Exactly solvable pieces for the SU(3) Heisenberg model on the maple-leaf lattice with centred hexagons, J = (1/2, 1, 1/2, 2/3)

SU(3) spins, each with three colours, sit on the infinite maple-leaf lattice with centred hexagons. Its 2D cell has seven sites (A1 to A6, B), and A5(0,−1) is A5 shifted by (0,−1) cells. Each cell's 21 bonds form four symmetry classes:
class 1, J₁ = 1/2: A1–A3, A1–A4, A2–A5(0,−1), A2–A6(0,−1), A3–A4, A5–A6 (making triangles)
class 2, J₂ = 1: A1–A2, A3–A6, A4–A5(1,0) (making dimers)
class 3, J₃ = 1/2: A1–A5(1,0), A1–A6(0,−1), A2–A3, A2–A4(−1,−1), A3–A5, A4–A6 (making hexagons)
class 4, J₄ = 2/3: A1–B(1,0), A2–B, A3–B, A4–B(1,1), A5–B, A6–B(1,1) (spokes, making six-arm stars)
H = Σ J Pᵢⱼ counts each bond once, and Pᵢⱼ swaps two sites' colours. Bound the ground-state energy per site, e.

Decimal bounds are rounded outwards (lower ones down, upper ones up). Gaps and percentages come from the printed numbers.

Let pₖ be the mean of ⟨P⟩ over class k. The classes have 6/7, 3/7, 6/7 and 6/7 bonds per site, so e = (3/7)p₁ + (3/7)p₂ + (3/7)p₃ + (4/7)p₄. An operator inequality on a small piece, averaged over its symmetry copies, constrains p₁, p₂, p₃ and p₄ in any state. Minimizing e under such constraints gives a lower bound. A piece's sites are numbered as listed. The sum C of all swaps within a set equals Σ (column − row) over the boxes of its Young diagram, which has at most three rows, and subsets' diagrams combine by the Littlewood–Richardson rule. Diagrams are given by row lengths, in the order of the C terms.

Single bonds allow −1 ≤ p₁, p₂, p₃, p₄ ≤ 1, so e ≥ −13/7, with the optimum p = (−1, −1, −1, −1).

Stars.
(a) On the six-arm star {B, A2, A3, A5, A1(−1,0), A4(−1,−1), A6(−1,−1)}, P₁₂+P₁₃+P₁₄+P₁₅+P₁₆+P₁₇ = C(1…7) − C(2…7) has minimum −2, at [3,3,1] [3,3] (C = 1, 3), [4,2,1] [4,2] (C = 3, 5) and [5,1,1] [5,1] (C = 7, 9), and next −1. Its six bonds of class 4 give 6p₄ ≥ −2, which the last optimum's −6 violates.
(b) The six-arm star {A1, A2, A3, A4, A5(1,0), A6(0,−1), B(1,0)} has the levels of (a). Its bonds 1–3, 1–4 (class 1), 1–2 (class 2), 1–5, 1–6 (class 3) and 1–7 (class 4) give 2p₁ + p₂ + 2p₃ + p₄ ≥ −2, which the last optimum's −6 violates.
By p₂ ≥ −1, (a) and (b), e = (3/14)p₂ + (5/84)(6p₄) + (3/14)(2p₁ + p₂ + 2p₃ + p₄) ≥ −3/14 − 5/42 − 3/7 = −16/21, now at p = (0, −1, −1/3, −1/3).

Simplices gain nothing, as p = (0, −1, −1/3, −1/3) still satisfies all 3 inequalities kept for these pieces, which aren't listed here.

Complete multipartite pieces.
(c) On the square {A1, A3, A2, A4} (opposite corners first), P₁₃+P₁₄+P₂₃+P₂₄ = C(1…4) − C(3,4) − C(1,2) has minimum −2, at [2,1,1] [2] [1,1] (C = −2, 1, −1) and [2,2] [2] [2] (C = 0, 1, 1), up to swapping like groups of sites, and next 0, for example at [2,1,1] [1,1] [1,1] (C = −2, −1, −1). Its bonds 1–4, 2–4 (class 1), 1–3 (class 2) and 2–3 (class 3) give 2p₁ + p₂ + p₃ ≥ −2, which the last optimum's −4/3 satisfies.
They gain nothing, as p = (0, −1, −1/3, −1/3) still satisfies all 4 inequalities kept for these pieces. The others aren't listed here.

Pieces with weighted inner bonds.
(d) On the 5-site piece {A1, A2, A5(1,0), A4, B(1,0)}, 2(P₃₄+P₃₅) + P₁₂+P₁₃+P₁₄+P₁₅ = C(1…5) − C(2…5) + 2C(3…5) − 2C(4,5) has minimum −4, at [2,2,1] [2,1,1] [1³] [1,1] (C = −2, −2, −3, −1), [2,2,1] [2,2] [2,1] [2] (C = −2, 0, 0, 1) and [3,1,1] [3,1] [2,1] [2] (C = 0, 2, 0, 1), and next −2. Its bonds 1–4 (class 1), 1–2, 3–4 (class 2), 1–3 (class 3) and 1–5, 3–5 (class 4), counted with their weights, give p₁ + 3p₂ + p₃ + 3p₄ ≥ −4, which the last optimum's −13/3 violates.
By (a), (b) and (d), e = (1/42)(6p₄) + (6/35)(2p₁ + p₂ + 2p₃ + p₄) + (3/35)(p₁ + 3p₂ + p₃ + 3p₄) ≥ −1/21 − 12/35 − 12/35 = −11/15, now at p = (0, −13/15, −2/5, −1/3).

Trial states give upper bounds.
A group of n sites, antisymmetrized in n colours, has P = −1 inside. Between groups of n and m sites with s colours in common, ⟨P⟩ = s/(nm).
Colour {A1, A2} with 1,2, {A3, A6} with 1,2, {A4, A5(1,0)} with 1,3 and {B} with 3, and repeat in every cell. Then p₁ = (4 × 1/4 + 2 × 1/2)/6 = 1/3, p₂ = −1, p₃ = (4 × 1/4 + 2 × 1/2)/6 = 1/3 and p₄ = (4 × 0 + 2 × 1/2)/6 = 1/6, so e ≤ −1/21 < −0.0476.
Colour {A1, A2, A3} with 1,2,3, {A4, A5(1,0)} with 1,2, {A6, A1(0,1), A2(0,1)} with 1,2,3, {B, A5(0,−1), A4(−1,−1)} with 1,2,3 and {A3(0,1), A6(0,1), B(0,1)} with 1,2,3, and repeat by (1,2) and (1,0). Then p₁ = (2 × (−1) + 10 × 1/3)/12 = 1/9, p₂ = (5 × (−1) + 1/3)/6 = −7/9, p₃ = (2 × (−1) + 10 × 1/3)/12 = 1/9 and p₄ = (2 × (−1) + 10 × 1/3)/12 = 1/9, so e ≤ −11/63 < −0.1746.
Random colours have e = 13/21, and the second state gains 50/63 on that.

Each row keeps the pieces above it, except in the last column. Gaps run from the exact fractions above to the −11/63 of the second state, relative to that gain.
pieces added | inequalities kept for these pieces (the strongest for each left side) | e ≥ | gap | e ≥ from these and single bonds
single bonds | 8 | −1.8572 | 212% | −1.8572
stars | 29 | −0.7620 | 74% | −0.7620
simplices | 3 | −0.7620 | 74% | −1.8572
complete multipartite pieces | 4 | −0.7620 | 74% | −1.0000
pieces with weighted inner bonds | 125 | −0.7334 | 70% | −0.8294
The last column also rests on:
  p₁ + p₂ + 2p₄ ≥ −2, from equal weights on the square {A1, B, A2, A3} (opposite corners first)
  2p₃ + 2p₄ ≥ −2, from equal weights on the square {A1, A3(1,0), A5(1,0), B(1,0)} (opposite corners first)
  4p₁ + 2p₂ + 2p₃ ≥ −4, from weights 2 (3–4, 3–5) and 1 (1–2, 1–3, 1–4, 1–5) on the 5-site piece {A1, A6(0,−1), A4, A3, A5(1,0)}
  3p₁ + p₂ + 4p₃ ≥ −4, from weights 2 (3–4, 3–5) and 1 (1–2, 1–3, 1–4, 1–5) on the 5-site piece {A1, A5(1,0), A2, A3, A6(0,−1)}
  2p₁ + p₂ + 2p₃ + 3p₄ ≥ −3, from weights 1 (1–2, 1–3, 1–4, 1–5, 1–6, 1–7, 5–6, 5–7) on the 7-site piece {A1, A2, A3, A4, B(1,0), A5(1,0), A6(0,−1)}
  for complete multipartite pieces, e = (1/7)p₂ + (1/7)(2p₁ + p₂ + p₃) + (1/7)(p₁ + p₂ + 2p₄) + (1/7)(2p₃ + 2p₄) ≥ −1/7 − 2/7 − 2/7 − 2/7 = −1
  for pieces with weighted inner bonds, e = (1/72)(4p₁ + 2p₂ + 2p₃) + (1/36)(3p₁ + p₂ + 4p₃) + (23/252)(p₁ + 3p₂ + p₃ + 3p₄) + (25/252)(2p₁ + p₂ + 2p₃ + 3p₄) ≥ −1/18 − 1/9 − 23/63 − 25/84 = −209/252
Of the inequalities kept in all rows together, 152 aren't printed above, as no bound in the table needs them.

So −0.7334 ≤ e ≤ −0.1746. The second state leaves slack 8/3 in (a), 16/9 in (b) and 20/9 in (d). Multiplied by 1/42, 6/35 and 3/35, that is 11%, 55% and 34% of the gap of 176/315. With e ≤ −11/63, single bonds and the lettered inequalities force p₄ ≥ −0.334.

With unweighted pieces alone, the bound depends on the number of colours as follows:
colours | inequalities that decide | e ≥
2 | 6p₄ ≥ −1 (six-arm star); p₁ + p₂ + p₃ ≥ 0 (triangle) | −2/21
3 | p₂ ≥ −1 (bond); 6p₄ ≥ −2 (six-arm star); 2p₁ + p₂ + 2p₃ + p₄ ≥ −2 (six-arm star) | −16/21
4 | p₂ ≥ −1 (bond); 6p₄ ≥ −3 (six-arm star); 2p₁ + p₂ + 2p₃ + p₄ ≥ −3 (six-arm star) | −29/28
5 | p₂ ≥ −1 (bond); 6p₄ ≥ −4 (six-arm star); 2p₁ + p₂ + 2p₃ + p₄ ≥ −4 (six-arm star) | −55/42
6 | p₂ ≥ −1 (bond); 6p₄ ≥ −5 (six-arm star); 2p₁ + p₂ + 2p₃ + p₄ ≥ −5 (six-arm star) | −19/12
8 | p₁ ≥ −1 (bond); p₂ ≥ −1 (bond); p₃ ≥ −1 (bond); p₄ ≥ −1 (bond) | −13/7